Temple and Lehmann bounds for a Klapisch-type model potential in the d wave

In the continuum in three dimensions, H = −½∇² + V(r) in atomic units, with V(r) = −(1 + 18e^(−4r) + 10r e^(−2r))/r. Bound the lowest level E with ℓ = 2, using N-term polynomials in r times r³ e^(−0.35r) or in r² times r³ e^(−0.015r²) as reduced radial functions. Errors are relative to the binding energy.

Bounds are rounded outwards (lower ones down, upper ones up), and Temple's parameter ρ is rounded down. Errors and the gap come from the printed numbers.

Temple's bound, E ≥ ⟨H⟩ − σ²/(ρ − ⟨H⟩) with σ² = ⟨H²⟩ − ⟨H⟩², follows from (H − E)(H − ρ) ≥ 0. It needs a ρ above ⟨H⟩ and no higher than the rest of this sector's spectrum. Interval arithmetic shows V + 3/r² ≥ −0.02744 + 0.0018924192/sinh²(0.072r) − 0.0786176928 sech²(0.072r). That Pöschl–Teller potential, a constant plus ½[α²s(s − 1)/sinh²(αr) − α²b(b + 1) sech²(αr)] with α = 0.072, s = 1.49 and b = 5.03, adds ½[−α²(b − s − 2n)²] to that constant for n nodes. It therefore has its second level at −0.02744 + ½[−(0.072·1.54)²] ≈ −0.03359, so take ρ = −0.034. For reference, node counting gives −0.056560 < E < −0.056559. The tables give the N-term Ritz upper bound, that state's variance and Temple bound, and Lehmann's lower bound. Brackets give errors from the middle of the node count's interval.

For u = r³ e^(−0.35r), Hu/u = 0.05/r − 0.06125 − 10e^(−2r) − 18e^(−4r)/r. ⟨1/r⟩ = 7/60 ≈ 0.116667, ⟨e^(−2r)⟩ = 823543/10460353203 ≈ 0.0000787299 and ⟨e^(−4r)/r⟩ = 823543/646752919740 ≈ 1.27335×10⁻⁶, so ⟨H⟩ ≈ −0.0562269. The square is 0.0025/r² − 0.006125/r + 0.0037515625 − e^(−2r)/r + 1.225e^(−2r) − 1.8e^(−4r)/r² + 2.205e^(−4r)/r + 100e^(−4r) + 360e^(−6r)/r + 324e^(−8r)/r², so ⟨H²⟩ ≈ 0.0000408333 − 0.0007145833 + 0.0037515625 − 0.0000354285 + 0.0000964442 − 0.0000021545 + 0.0000028077 + 0.0001625554 + 0.0000546247 + 0.0000178449 ≈ 0.003374506 and σ² ≈ 0.00021304. Temple subtracts 0.00021304/0.022227 ≈ 0.009585.
With u normalized and ru added, the matrices of 1, H and H² are S ≈ [[1, 10], [10, 114.286]], H ≈ [[−0.0562269, −0.56457], [−0.56457, −6.00609]] and G ≈ [[0.00337451, 0.0325918], [0.0325918, 0.337671]]. From the unrounded entries, Ritz's equation is λ² + 0.0798429λ + 0.00132749 ≈ 0. Lehmann's bound, the best Temple bound in the span, is the root below ρ of det(G − ρH − λ(H − ρS)), here λ² − 0.0155391λ − 0.00477466 ≈ 0.
N | Ritz | its σ² | its Temple bound | Lehmann
1 | −0.05622 (0.60%) | 0.000213 | −0.0659 (17%) | −0.0659 (17%)
2 | −0.05623 (0.58%) | 0.000200 | −0.0653 (15%) | −0.0618 (9.3%)
3 | −0.05628 (0.49%) | 0.000210 | −0.0658 (16%) | −0.0596 (5.4%)
4 | −0.05631 (0.44%) | 0.0002163 | −0.0661 (17%) | −0.0592 (4.7%)
6 | −0.05638 (0.32%) | 0.000218 | −0.0662 (17%) | −0.0590 (4.3%)
8 | −0.05644 (0.21%) | 0.000211 | −0.0659 (17%) | −0.0589 (4.1%)
At N = 8 (0.1 s), the Ritz state's innermost 1% of probability carries 97% of σ², and its outermost 1% carries under 1%. The node count's ρ = −0.0319 would take Lehmann's bound to −0.05667 (0.20%).

For u = r³ e^(−0.015r²), Hu/u = −1/r + 0.105 − 0.00045r² − 10e^(−2r) − 18e^(−4r)/r. ⟨1/r⟩ = 8√3/(75√π) ≈ 0.1042352025, ⟨r²⟩ = 350/3 ≈ 116.6666667, ⟨e^(−2r)⟩ ≈ 0.00001087188852 and ⟨e^(−4r)/r⟩ ≈ 7.636879824×10⁻⁸, so ⟨H⟩ ≈ −0.051845296. The square is 1/r² − 0.21/r + 0.011025 + 0.0009r − 0.0000945r² + 0.0000002025r⁴ + 20e^(−2r)/r − 2.1e^(−2r) + 0.009r²e^(−2r) + 36e^(−4r)/r² − 3.78e^(−4r)/r + 100e^(−4r) + 0.0162r e^(−4r) + 360e^(−6r)/r + 324e^(−8r)/r², so ⟨H²⟩ ≈ 0.012000000 − 0.021889393 + 0.011025000 + 0.009381168 − 0.011025000 + 0.003543750 + 0.000079353 − 0.000022831 + 0.000001105 + 0.000002248 − 0.000000289 + 0.000011170 + 0.000000003 + 0.000002517 + 0.000000659 ≈ 0.00310946 and σ² ≈ 0.00042153. Temple subtracts 0.00042153/0.017845 ≈ 0.02362.
Adding r²u gives S ≈ [[1, 116.667], [116.667, 17500]], H ≈ [[−0.0518453, −6.04975], [−6.04975, −762.741]] and G ≈ [[0.00310946, 0.344495], [0.344495, 42.9677]]. From the unrounded entries, Ritz's equation is λ² + 0.0664521λ + 0.000757292 ≈ 0. Lehmann's is λ² + 0.0359552λ − 0.00273022 ≈ 0.
N | Ritz | its σ² | its Temple bound | Lehmann
1 | −0.0518 (8.4%) | 0.0004215 | −0.0755 (33%) | −0.0755 (33%)
2 | −0.0518 (8.4%) | 0.000421 | −0.0755 (33%) | −0.0733 (30%)
3 | −0.0546 (3.5%) | 0.000323 | −0.0703 (24%) | −0.0644 (14%)
4 | −0.0547 (3.3%) | 0.000338 | −0.0711 (26%) | −0.0637 (13%)
6 | −0.0554 (2.1%) | 0.000322 | −0.0705 (25%) | −0.0612 (8.2%)
8 | −0.05573 (1.5%) | 0.000319 | −0.0705 (25%) | −0.0601 (6.3%)
At N = 8 (2.5 s), the Ritz state's innermost 1% of probability carries 82% of σ², and its outermost 1% carries 2%.

With ρ = −0.034, the tables give at best −0.0589 ≤ E ≤ −0.05644, a gap of 4.3%.